# Superexchange as a rigorous lower bound: 8 electrons in 6 orbitals of CuN at 2.50 Å

CuN, with its nuclei 2.50 Å apart along z. We keep 8 electrons in 6 atom-centred combinations of RHF/def2-SVP orbitals, and freeze the other 28. They are 1 = s(Cu), 2 = p(N→Cu), 3 = dyz(Cu), 4 = dx²−y²(Cu), 5 = py(N), 6 = px(N). Only the Coulomb integrals (pp|qq) and the larger exchange integrals (pq|pq) are kept, and the mean field of the others is included in h.

H = Σ h_pq E_pq + ½ Σ (pq|rs) (E_pq E_rs − δ_qr E_ps), where E_pq = a†_p↑ a_q↑ + a†_p↓ a_q↓. It is defined by these rounded integrals, in units of 5 millihartree, with h_pq = h_qp and (pq|rs) = (qp|rs) = (rs|pq). Any others are zero.
h11 = −479, h22 = −597, h33 = −869, h44 = −866, h55 = −554, h66 = −568, h12 = −13, h35 = −2
(11|11) = 59, (11|22) = 46, (11|33) = 77, (11|44) = 76, (11|55) = 41, (11|66) = 41, (22|22) = 136, (22|33) = 49, (22|44) = 48, (22|55) = 118, (22|66) = 124, (33|33) = 204, (33|44) = 188, (33|55) = 42, (33|66) = 42, (44|44) = 204, (44|55) = 41, (44|66) = 41, (55|55) = 131, (55|66) = 124, (66|66) = 146
(25|25) = 8, (26|26) = 8, (34|34) = 8, (56|56) = 7

Proved bounds are rounded outwards, and the gaps between them come from the printed numbers. Means, estimates and other approximate numbers below are rounded one at a time, so a list of them can miss its exact total in the last digit, and one that shows as zero may just be small. The bounds and gains that are used to compare choices come from unrounded coefficients, so a proof with rounded ones can differ from them. Choices that are combined are tuned again together, so their gains do not simply add.

The aim is to bound the lowest energy E of 8 electrons from below, starting from the limit of weak hopping. Write n_p = E_pp, T_pq = E_pq + E_qp and S_p for the spin in orbital p, with numbers in place of subscripts, as in T12.

## Charges, spins and hops

An exchange integral K = (pq|pq) contributes −2K S_p·S_q − ½ K n_p n_q, and also moves a pair between the occupations (n_p, n_q) = (2, 0) and (0, 2) with the amplitude K. Adding K to the energy of each of those two makes that pair hopping a square. Dropping these squares leaves
H ≥ D − 13 T12 − 2 T35 − 16 S2·S5 − 16 S2·S6 − 16 S3·S4 − 14 S5·S6,
where D depends only on the occupations. It is Σ h_pp n_p, plus (pp|pp) for each doubly occupied orbital, plus ((pp|qq) − ½ K) n_p n_q for each p < q, less K where they hold (2, 0) or (0, 2).

Writing the occupations of orbitals 1 to 6 in a row, D is lowest for 112211, where it is −3209.5. If the hops t T_pq between two singly occupied orbitals lead to occupations that are higher by Δ and Δ′, second-order perturbation theory lowers their singlet by J ≈ 2t²/Δ + 2t²/Δ′. That is Anderson's superexchange, which is an estimate and not a bound.

| hop | t | rise in D | estimated J |
| --- | --- | --- | --- |
| T12 | −13 | 91 (to 202211), 12 (to 022211) | 31.88 |
| T35 | −2 | 63.5 (to 111221) | none |

## A trial state

H is small enough to diagonalize numerically, so we use the ground state to choose the total spin and up to six ways to pair the spins. Start from a spin state Φ with the occupations 112211, creating the electrons in the order of their orbitals. A bracket [pq] means that the spins of p and q are ↑↓ − ↓↑, and any other lone spin is up. Then mix in the hops, with amplitudes that are tuned between 0 and twice the estimate −t/Δ, and rounded:
Φ = 2[12] + [16] + [15]
X = 0.13 E12 + 0.47 E21 + 0.02 E53
ψ = (1 + X + X²/2) Φ
Summing exactly over its determinants gives, for the main couplings and hops,
⟨S1·S2⟩ ≈ −0.45, ⟨S2·S5⟩ ≈ 0.16, ⟨S2·S6⟩ ≈ 0.16, ⟨S5·S6⟩ ≈ 0.25
⟨T12⟩ ≈ 1.38
The hops contribute −17.96 to its energy and the rest of H −3213.89, both rounded up, so E ≤ −3231.85.

## Completing the square on each hop

When orbitals p and q hold two electrons, T_pq connects only their singlet |s⟩ to |20⟩ and |02⟩, each with the amplitude √2. For any α, α′ > 0 take the vectors x = α|20⟩ + √2 t|s⟩ and y = α′|02⟩ + √2 t|s⟩. The nonnegative operator xx†/α + yy†/α′ is then that part of t T_pq, plus α|20⟩⟨20| + α′|02⟩⟨02| + J|s⟩⟨s|. When they hold one or three electrons, T_pq has the eigenvalues ±1, so t T_pq + |t| ≥ 0. Altogether,
t T_pq ≥ −F(n_p, n_q) − J |s⟩⟨s|, with J = 2t²/α + 2t²/α′,
where F(2, 0) = α, F(0, 2) = α′, F = |t| when n_p + n_q is odd, and F = 0 otherwise. On singly occupied orbitals |s⟩⟨s| = ¼ − S_p·S_q.

A larger α gives a smaller J, but it is taken from the energy of the ionic occupations, which mustn't sink below the rest. So α can be about Δ, less |t| for each other hop that the transfer leaves with an odd number of electrons, plus the spin energy that the transfer destroys. Occupations with two transfers limit the sum of two α, and at a fixed sum, Σ t²/α is least with each α in proportion to |t|. These values were tuned numerically, and each J is rounded up. To allow for rounding, the tuning for a proof keeps 1.5 millihartree to spare on all the occupations but those of Φ.

| hop | Σ of the sizes of the other hops at its ends | α | α′ | J |
| --- | --- | --- | --- | --- |
| T12 | 0 | 61 | 32 | 16.11 |
| T35 | 0 | 2.8 | 2.8 | 5.72 |

A hop that has an odd number of electrons in 112211 itself would lose a whole |t| there. But its two values of F need only have a product of at least t², so move most of the cost to the other side:
T35: F(1, 2) = 8.1 and F(2, 1) = 0.5

Now H is at least D − Σ F plus spin terms. These are −J/4 for each hop whose orbitals are both singly occupied, and the Heisenberg model
16.11 S1·S2 − 16 S2·S5 − 16 S2·S6 − 16 S3·S4 + 5.72 S3·S5 − 14 S5·S6

## Bounding the spins

In 112211 only orbitals 1, 2, 5 and 6 have spins, so concentrate on the couplings among those, and bound each of the others by itself. Each S_p·S_q lies between −¾ and ¼, which gives about −23.58. But a spin can't satisfy all its couplings at once, so split the model into clusters and bound each whole. Three spins with the couplings a, b and c have their lowest doublet at −(a + b + c)/4 − ½ √(a² + b² + c² − ab − bc − ca), because adding (a + b + c)/4 leaves an operator whose square is constant on doublets. The formula for three spins also gives the lowest singlet of four spins, with a, b, c = J12 + J34, J13 + J24, J14 + J23 in terms of their couplings. Every level of four spins that isn't a singlet appears among the four states with one spin down.

- 16.11 S1·S2 − 16 S2·S5 − 16 S2·S6 − 14 S5·S6 has a, b, c = 2.11, −16, −16, so the lowest singlet is near −1.58, the lowest state with one spin down near −20.06 and the state with all spins up near −7.47. It is at least −20.06.

With −J/4 for each hop between lone spins, summed and rounded down, the spin terms in 112211 are at least −20.06 − 4.03 = −24.09.

## Checking the occupations

An empty or doubly occupied orbital has no spin, so it drops out of its clusters, and what is left of each is bounded in the same way, rounding down. What remains is a classical problem: to find the lowest total among the 90 ways to occupy the orbitals. The closest contenders are these.

| occupations | D − D(112211) | Σ F | spin terms, at least | total |
| --- | --- | --- | --- | --- |
| 112211 | 0 | 0.5 | −24.09 | −24.59 |
| 022220 | 9.5 | 32 | 0 | −22.5 |
| 022211 | 12 | 32.5 | −3.5 | −24 |
| 201221 | 45.5 | 69.1 | 0 | −23.6 |
| 201212 | 46.5 | 61 | −5.72 | −20.22 |

The other 85 have totals of at least −14.3. Hence E ≥ −3209.5 − 24.59 = −3234.09.

The lower bound is at most 2.24 below the upper bound. Evaluating each nonnegative part in ψ shows where that slack lies.

| part | slack |
| --- | --- |
| the squares for T12 | 0.75 |
| the squares for T35 | 0.43 |
| the squares for pair hopping | 0.00 |
| the bounds on the spin terms | 0.01 |
| occupations whose total isn't the lowest | 1.04 |
| rounding of the total and of the rows above | 0.01 |

## Letting α depend on the other orbitals

A transfer can cost much less once other electrons have moved, and a single α has to respect the cheapest case. The least rise in D for each of the main hops between lone spins, first from 112211 and then from any occupations with one electron at each of its ends, is: T12, 12 and −133.

The other orbitals' occupations commute with T_pq, so its squares may depend on them. When they differ from those in 112211, use other values β and β′ in place of α and α′. The singlet then costs 2t²/β + 2t²/β′, and any excess over J, rounded up, becomes F(1, 1).

With everything optimized again and nothing rounded, the bound would be about −3233.90 without any β. From there, using β for one hop would gain (computed, not proved): T12, 1.99. Do it for T12.

| hop | α | α′ | J | β, β′ and F(1, 1) |
| --- | --- | --- | --- | --- |
| T12 | 109 | 30 | 14.37 | 23, 25, 13.85 |
| T35 | 2.8 | 2.8 | 5.72 | none |

T35: F(1, 2) = 44 and F(2, 1) = 0.1

The clusters become
- 14.37 S1·S2 − 16 S2·S5 − 16 S2·S6 − 14 S5·S6 has a, b, c = 0.37, −16, −16, so the lowest singlet is near −0.28, the lowest state with one spin down near −19.00 and the state with all spins up near −7.91. It is at least −19.01.

With −J/4 for each hop between lone spins, summed and rounded down, the spin terms in 112211 are at least −19.01 − 3.6 = −22.61.

| occupations | D − D(112211) | Σ F | spin terms, at least | total |
| --- | --- | --- | --- | --- |
| 112211 | 0 | 0.1 | −22.61 | −22.71 |
| 022220 | 9.5 | 25 | 0 | −15.5 |
| 112202 | 10.5 | 16.65 | −14.38 | −20.53 |
| 112220 | 11.5 | 13.85 | −14.38 | −16.73 |
| 022211 | 12 | 30.1 | −3.5 | −21.6 |
| 211220 | 35.5 | 57 | 0 | −21.5 |
| 201221 | 45.5 | 67 | 0 | −21.5 |
| 202211 | 91 | 109.1 | −3.5 | −21.6 |

The other 82 have totals of at least −12.3. Hence E ≥ −3209.5 − 22.71 = −3232.21.

The lower bound is at most 0.36 below the upper bound. Evaluating each nonnegative part in ψ shows where that slack lies.

| part | slack |
| --- | --- |
| the squares for T12 | 0.01 |
| the squares for T35 | 0.04 |
| the squares for pair hopping | 0.00 |
| the bounds on the spin terms | 0.01 |
| occupations whose total isn't the lowest | 0.28 |
| rounding of the total and of the rows above | 0.02 |

## Result

So −3232.21 ≤ E ≤ −3231.85 is proved for this Hamiltonian. The window is 0.36 wide (about 1.8 millihartree). Diagonalizing in floating point gives E ≈ −3231.87, which isn't part of the proof.

# The same method for the π electrons of 1-azabutadiene

1-azabutadiene (C₃H₅N, SMILES C=CC=N, with its heavy atoms numbered from the left). Bond lengths in Å: C1–C2 1.33; C3–N 1.26. We keep 4 electrons in 4 atom-centred combinations of RHF/cc-pVDZ orbitals, and freeze the other 26. They are 1 = p(C1), 2 = p(C2), 3 = p(C3), 4 = p(N). Only the Coulomb integrals (pp|qq) are kept, and the mean field of the others is included in h.

H = Σ h_pq E_pq + ½ Σ (pq|rs) (E_pq E_rs − δ_qr E_ps), where E_pq = a†_p↑ a_q↑ + a†_p↓ a_q↓. It is defined by these rounded integrals, in millihartree, with h_pq = h_qp and (pq|rs) = (qp|rs) = (rs|pq). Any others are zero.
h11 = −1045, h22 = −1216, h33 = −1244, h44 = −1222, h12 = −153, h13 = 9, h14 = 6, h23 = −128, h24 = 17, h34 = −168
(11|11) = 602, (11|22) = 337, (11|33) = 203, (11|44) = 143, (22|22) = 623, (22|33) = 311, (22|44) = 207, (33|33) = 629, (33|44) = 363, (44|44) = 716

The aim is to bound the lowest energy E of 4 electrons from below, starting from the limit of weak hopping.

## Charges, spins and hops

H = D − 153 T12 + 9 T13 + 6 T14 − 128 T23 + 17 T24 − 168 T34,
where D depends only on the occupations. It is Σ h_pp n_p, plus (pp|pp) for each doubly occupied orbital, plus (pp|qq) n_p n_q for each p < q.

Writing the occupations of orbitals 1 to 4 in a row, D is lowest for 1111, where it is −3163.

| hop | t | rise in D | estimated J |
| --- | --- | --- | --- |
| T12 | −153 | 264 (to 2011), 287 (to 0211) | 340.5 |
| T13 | 9 | 404 (to 2101), 421 (to 0121) | 0.8 |
| T14 | 6 | 606 (to 2110), 426 (to 0112) | 0.3 |
| T23 | −128 | 318 (to 1201), 312 (to 1021) | 208.1 |
| T24 | 17 | 564 (to 1210), 361 (to 1012) | 2.6 |
| T34 | −168 | 408 (to 1120), 211 (to 1102) | 405.9 |

## A trial state

H is small enough to diagonalize numerically, so we use the ground state to choose the total spin and up to six ways to pair the spins. Start from a spin state Φ with the occupations 1111, creating the electrons in the order of their orbitals. A bracket [pq] means that the spins of p and q are ↑↓ − ↓↑. Then mix in the hops, with amplitudes that are tuned between 0 and twice the estimate −t/Δ, and rounded:
Φ = 10[12][34] − [13][24]
X = 0.37 E12 + 0.38 E21 − 0.04 E13 − 0.02 E14 − 0.03 E41 + 0.24 E23 + 0.28 E32 − 0.09 E42 + 0.31 E34 + 0.48 E43
ψ = (1 + X + X²/2) Φ
Summing exactly over its determinants gives, for the main couplings and hops,
⟨S1·S2⟩ ≈ −0.55, ⟨S2·S3⟩ ≈ −0.05, ⟨S3·S4⟩ ≈ −0.54
⟨T12⟩ ≈ 1.57, ⟨T23⟩ ≈ 0.45, ⟨T34⟩ ≈ 1.59
The hops contribute −567.75 to its energy and the rest of H −3026.29, both rounded up, so E ≤ −3594.0.

## Completing the square on each hop

These values were tuned numerically, and each J is rounded up.

| hop | Σ of the sizes of the other hops at its ends | α | α′ | J |
| --- | --- | --- | --- | --- |
| T12 | 160 | 434 | 382 | 230.5 |
| T13 | 455 | 91 | 157 | 2.9 |
| T14 | 347 | 13 | 11 | 12.1 |
| T23 | 347 | 239 | 278 | 255 |
| T24 | 455 | 297 | 172 | 5.4 |
| T34 | 160 | 487 | 405 | 255.3 |

Now H is at least D − Σ F plus spin terms. These are −J/4 for each hop whose orbitals are both singly occupied, and the Heisenberg model
230.5 S1·S2 + 2.9 S1·S3 + 12.1 S1·S4 + 255 S2·S3 + 5.4 S2·S4 + 255.3 S3·S4

## Bounding the spins

Each S_p·S_q lies between −¾ and ¼, which gives about −570.9. But a spin can't satisfy all its couplings at once, so split the model into clusters and bound each whole.

- 230.5 S1·S2 + 2.9 S1·S3 + 12.1 S1·S4 + 255 S2·S3 + 5.4 S2·S4 + 255.3 S3·S4 has a, b, c = 485.8, 8.3, 267.1, so the lowest singlet is near −397.3, the lowest state with one spin down near −237.7 and the state with all spins up near 190.3. It is at least −397.4.

With −J/4 for each hop between lone spins, summed and rounded down, the spin terms in 1111 are at least −397.4 − 190.3 = −587.7.

## Checking the occupations

What remains is a classical problem: to find the lowest total among the 19 ways to occupy the orbitals. The closest contenders are these.

| occupations | D − D(1111) | Σ F | spin terms, at least | total |
| --- | --- | --- | --- | --- |
| 1111 | 0 | 0 | −587.7 | −587.7 |
| 1102 | 211 | 565 | −230.6 | −584.6 |
| 2011 | 264 | 594 | −255.4 | −585.4 |
| 0202 | 454 | 1037 | 0 | −583 |
| 2002 | 519 | 1102 | 0 | −583 |
| 2020 | 628 | 1212 | 0 | −584 |
| 0220 | 739 | 1323 | 0 | −584 |

The other 12 have totals of at least −510.4. Hence E ≥ −3163 − 587.7 = −3750.7.

The lower bound is at most 156.7 below the upper bound.

| part | slack |
| --- | --- |
| the squares for T12 | 22.2 |
| the squares for T23 | 49.5 |
| the squares for T34 | 22.2 |
| the squares for the weaker hops | 28.3 |
| the bounds on the spin terms | 8.7 |
| occupations whose total isn't the lowest | 25.8 |

## Letting α depend on the other orbitals

The least rise in D for each of the main hops between lone spins, first from 1111 and then from any occupations with one electron at each of its ends, is: T12, 264 and 220; T13, 404 and 158; T14, 426 and 136; T23, 312 and 22; T24, 361 and 115; T34, 211 and 167.

The other orbitals' occupations commute with T_pq, so its squares may depend on them. When they differ from those in 1111, use other values β and β′ in place of α and α′.

With everything optimized again and nothing rounded, the bound would be about −3749.1 without any β. From there, using β for one hop would gain (computed, not proved): T12, 16.9; T13, 0.1; T14, 7.6; T23, 45.4; T24, 0.2; T34, 18.5. Doing it for all of these would gain 45.6. A hop can help with others though not alone, so start from all of them, and leave out each in turn, smallest gain first, if nine tenths of that total remains. Do it for T23.

| hop | α | α′ | J | β, β′ and F(1, 1) |
| --- | --- | --- | --- | --- |
| T12 | 381 | 404 | 238.8 | none |
| T13 | 112 | 112 | 2.9 | none |
| T14 | 114 | 103 | 1.4 | none |
| T23 | 510 | 504 | 129.3 | 132, 121, 389.8 |
| T24 | 212 | 212 | 5.5 | none |
| T34 | 550 | 353 | 262.6 | none |

The clusters become
- 238.8 S1·S2 + 2.9 S1·S3 + 1.4 S1·S4 + 129.3 S2·S3 + 5.5 S2·S4 + 262.6 S3·S4 has a, b, c = 501.4, 8.4, 130.7, so the lowest singlet is near −382.4, the lowest state with one spin down near −173.1 and the state with all spins up near 160.1. It is at least −382.5.

With −J/4 for each hop between lone spins, summed and rounded down, the spin terms in 1111 are at least −382.5 − 160.2 = −542.7.

| occupations | D − D(1111) | Σ F | spin terms, at least | total |
| --- | --- | --- | --- | --- |
| 1111 | 0 | 0 | −542.7 | −542.7 |
| 1102 | 211 | 513 | −238.8 | −540.8 |
| 2011 | 264 | 541 | −262.7 | −539.7 |
| 0211 | 287 | 564 | −262.7 | −539.7 |
| 1021 | 312 | 851 | −1.5 | −540.5 |
| 1201 | 318 | 857 | −1.5 | −540.5 |
| 1120 | 408 | 710 | −238.8 | −540.8 |
| 0112 | 426 | 839.8 | −129.4 | −543.2 |
| 2002 | 519 | 1058 | 0 | −539 |
| 0220 | 739 | 1278 | 0 | −539 |

The other 9 have totals of at least −538. Hence E ≥ −3163 − 543.2 = −3706.2.

The lower bound is at most 112.2 below the upper bound.

| part | slack |
| --- | --- |
| the squares for T12 | 25.3 |
| the squares for T23 | 25.1 |
| the squares for T34 | 23.3 |
| the squares for the weaker hops | 30.4 |
| the bounds on the spin terms | 0.2 |
| occupations whose total isn't the lowest | 7.9 |

## Result

So −3706.2 ≤ E ≤ −3594.0 is proved for this Hamiltonian. The window is 112.2 millihartree wide. Diagonalizing in floating point gives E ≈ −3618.8, which isn't part of the proof.

# The same method for 6 electrons in 5 orbitals of the molecule C=NSC(C)Cl with its N–S bond stretched to 3.55 Å

The molecule C₃H₆ClNS (SMILES C=NSC(C)Cl, with its heavy atoms numbered from the left), with its N–S bond stretched from 1.64 to 3.55 Å. Bond lengths in Å: C1–N 1.26. We keep 6 electrons in 5 atom-centred combinations of RHF/6-31G orbitals, and freeze the other 58. They are 1 = p(N→S), 2 = p(S→N), 3 = p(C1), 4 = p(N), 5 = p(S). Only the Coulomb integrals (pp|qq) and the larger exchange integrals (pq|pq) are kept, and the mean field of the others is included in h.

H = Σ h_pq E_pq + ½ Σ (pq|rs) (E_pq E_rs − δ_qr E_ps), where E_pq = a†_p↑ a_q↑ + a†_p↓ a_q↓. It is defined by these rounded integrals, in units of 5 millihartree, with h_pq = h_qp and (pq|rs) = (qp|rs) = (rs|pq). Any others are zero.
h11 = −371, h22 = −340, h33 = −293, h44 = −380, h55 = −341, h12 = −11, h34 = −32, h45 = −1
(11|11) = 133, (11|22) = 35, (11|33) = 70, (11|44) = 126, (11|55) = 30, (22|22) = 86, (22|33) = 28, (22|44) = 34, (22|55) = 79, (33|33) = 124, (33|44) = 70, (33|55) = 23, (44|44) = 148, (44|55) = 29, (55|55) = 93
(14|14) = 7

The aim is to bound the lowest energy E of 6 electrons from below, starting from the limit of weak hopping.

## Charges, spins and hops

An exchange integral K = (pq|pq) contributes −2K S_p·S_q − ½ K n_p n_q, and also moves a pair between the occupations (n_p, n_q) = (2, 0) and (0, 2) with the amplitude K. Adding K to the energy of each of those two makes that pair hopping a square. Dropping these squares leaves
H ≥ D − 11 T12 − 32 T34 − T45 − 14 S1·S4,
where D depends only on the occupations. It is Σ h_pp n_p, plus (pp|pp) for each doubly occupied orbital, plus ((pp|qq) − ½ K) n_p n_q for each p < q, less K where they hold (2, 0) or (0, 2).

Writing the occupations of orbitals 1 to 5 in a row, D is lowest for 11112, where it is −1291.5.

| hop | t | rise in D | estimated J |
| --- | --- | --- | --- |
| T12 | −11 | 99.5 (to 20112), 49.5 (to 02112) | 7.32 |
| T34 | −32 | 70.5 (to 11202), 61.5 (to 11022) | 62.35 |
| T45 | −1 | 110.5 (to 11121) | none |

## A trial state

H is small enough to diagonalize numerically, so we use the ground state to choose the total spin and up to six ways to pair the spins. Start from a spin state Φ with the occupations 11112, creating the electrons in the order of their orbitals. A bracket [pq] means that the spins of p and q are ↑↓ − ↓↑. Then mix in the hops, with amplitudes that are tuned between 0 and twice the estimate −t/Δ, and rounded:
Φ = 5[12][34] + [13][24]
X = 0.12 E12 + 0.24 E21 + 0.36 E34 + 0.42 E43 + 0.01 E45
ψ = (1 + X + X²/2) Φ
Summing exactly over its determinants gives, for the main couplings and hops,
⟨S1·S2⟩ ≈ −0.68, ⟨S1·S4⟩ ≈ 0.06, ⟨S3·S4⟩ ≈ −0.55
⟨T12⟩ ≈ 1.04, ⟨T34⟩ ≈ 1.73
The hops contribute −66.738 to its energy and the rest of H −1270.623, both rounded up, so E ≤ −1337.36.

## Completing the square on each hop

These values were tuned numerically, and each J is rounded up.

| hop | Σ of the sizes of the other hops at its ends | α | α′ | J |
| --- | --- | --- | --- | --- |
| T12 | 0 | 58 | 29 | 12.52 |
| T34 | 1 | 113 | 83 | 42.8 |
| T45 | 32 | 14 | 0.2 | 10.15 |

A hop that has an odd number of electrons in 11112 itself would lose a whole |t| there. But its two values of F need only have a product of at least t², so move most of the cost to the other side:
T45: F(2, 1) = 9.5 and F(1, 2) = 0.11

Now H is at least D − Σ F plus spin terms. These are −J/4 for each hop whose orbitals are both singly occupied, and the Heisenberg model
12.52 S1·S2 − 14 S1·S4 + 42.8 S3·S4 + 10.15 S4·S5

## Bounding the spins

In 11112 only orbitals 1, 2, 3 and 4 have spins, so concentrate on the couplings among those, and bound each of the others by itself. Each S_p·S_q lies between −¾ and ¼, which gives about −44.99. But a spin can't satisfy all its couplings at once, so split the model into clusters and bound each whole.

- 12.52 S1·S2 − 14 S1·S4 + 42.8 S3·S4 has a, b, c = 55.32, 0, −14, so the lowest singlet is near −42.07, the lowest state with one spin down near −29.78 and the state with all spins up near 10.33. It is at least −42.08.

With −J/4 for each hop between lone spins, summed and rounded down, the spin terms in 11112 are at least −42.08 − 13.83 = −55.91.

## Checking the occupations

What remains is a classical problem: to find the lowest total among the 45 ways to occupy the orbitals. The closest contenders are these.

| occupations | D − D(11112) | Σ F | spin terms, at least | total |
| --- | --- | --- | --- | --- |
| 11112 | 0 | 0.11 | −55.91 | −56.02 |
| 12111 | 9 | 11 | −53.69 | −55.69 |
| 02121 | 15.5 | 70.5 | 0 | −55 |
| 02022 | 57.5 | 112 | 0 | −54.5 |
| 11202 | 70.5 | 113.2 | −12.52 | −55.22 |
| 20202 | 116.5 | 171.2 | 0 | −54.7 |

The other 39 have totals of at least −45.5. Hence E ≥ −1291.5 − 56.02 = −1347.52.

The lower bound is at most 10.16 below the upper bound.

| part | slack |
| --- | --- |
| the squares for T12 | 2.82 |
| the squares for T34 | 0.80 |
| the squares for T45 | 0.09 |
| the squares for pair hopping | 0.12 |
| the bounds on the spin terms | 0.02 |
| occupations whose total isn't the lowest | 6.31 |

## Letting α depend on the other orbitals

The least rise in D for each of the main hops between lone spins, first from 11112 and then from any occupations with one electron at each of its ends, is: T12, 49.5 and −186; T34, 61.5 and 8.

The other orbitals' occupations commute with T_pq, so its squares may depend on them. When they differ from those in 11112, use other values β and β′ in place of α and α′.

With everything optimized again and nothing rounded, the bound would be about −1347.08 without any β. From there, using β for one hop would gain (computed, not proved): T12, 5.70; T34, 4.37. Doing it for all of these would gain 7.00. A hop can help with others though not alone, so start from all of them, and leave out each in turn, smallest gain first, if nine tenths of that total remains. Do it for T12 and T34.

| hop | α | α′ | J | β, β′ and F(1, 1) |
| --- | --- | --- | --- | --- |
| T12 | 103 | 53 | 6.92 | 49, 27, 6.99 |
| T34 | 103 | 96 | 41.22 | 114, 78, 3.01 |
| T45 | 91 | 1.1 | 1.85 | none |

T45: F(2, 1) = 4.7 and F(1, 2) = 0.22

The clusters become
- 6.92 S1·S2 − 14 S1·S4 + 41.22 S3·S4 has a, b, c = 48.14, 0, −14, so the lowest singlet is near −36.76, the lowest state with one spin down near −29.98 and the state with all spins up near 8.54. It is at least −36.77.

With −J/4 for each hop between lone spins, summed and rounded down, the spin terms in 11112 are at least −36.77 − 12.04 = −48.81.

| occupations | D − D(11112) | Σ F | spin terms, at least | total |
| --- | --- | --- | --- | --- |
| 11112 | 0 | 0.22 | −48.81 | −49.03 |
| 12111 | 9 | 14.01 | −43.83 | −48.84 |
| 02121 | 15.5 | 63.7 | 0 | −48.2 |
| 02112 | 49.5 | 56.23 | −41.23 | −47.96 |
| 02022 | 57.5 | 105 | 0 | −47.5 |
| 11022 | 61.5 | 102.99 | −6.92 | −48.41 |
| 11202 | 70.5 | 111.09 | −6.92 | −47.51 |
| 12201 | 79.5 | 126 | 0 | −46.5 |
| 20112 | 99.5 | 106.23 | −41.23 | −47.96 |
| 20202 | 116.5 | 164.1 | 0 | −47.6 |

The other 35 have totals of at least −36.5. Hence E ≥ −1291.5 − 49.03 = −1340.53.

The lower bound is at most 3.17 below the upper bound.

| part | slack |
| --- | --- |
| the squares for T12 | 0.70 |
| the squares for T34 | 0.45 |
| the squares for T45 | 0.27 |
| the squares for pair hopping | 0.12 |
| the bounds on the spin terms | 0.01 |
| occupations whose total isn't the lowest | 1.61 |
| rounding of the total and of the rows above | 0.01 |

## Result

So −1340.53 ≤ E ≤ −1337.36 is proved for this Hamiltonian. The window is 3.17 wide (about 16 millihartree). Diagonalizing in floating point gives E ≈ −1338.03, which isn't part of the proof.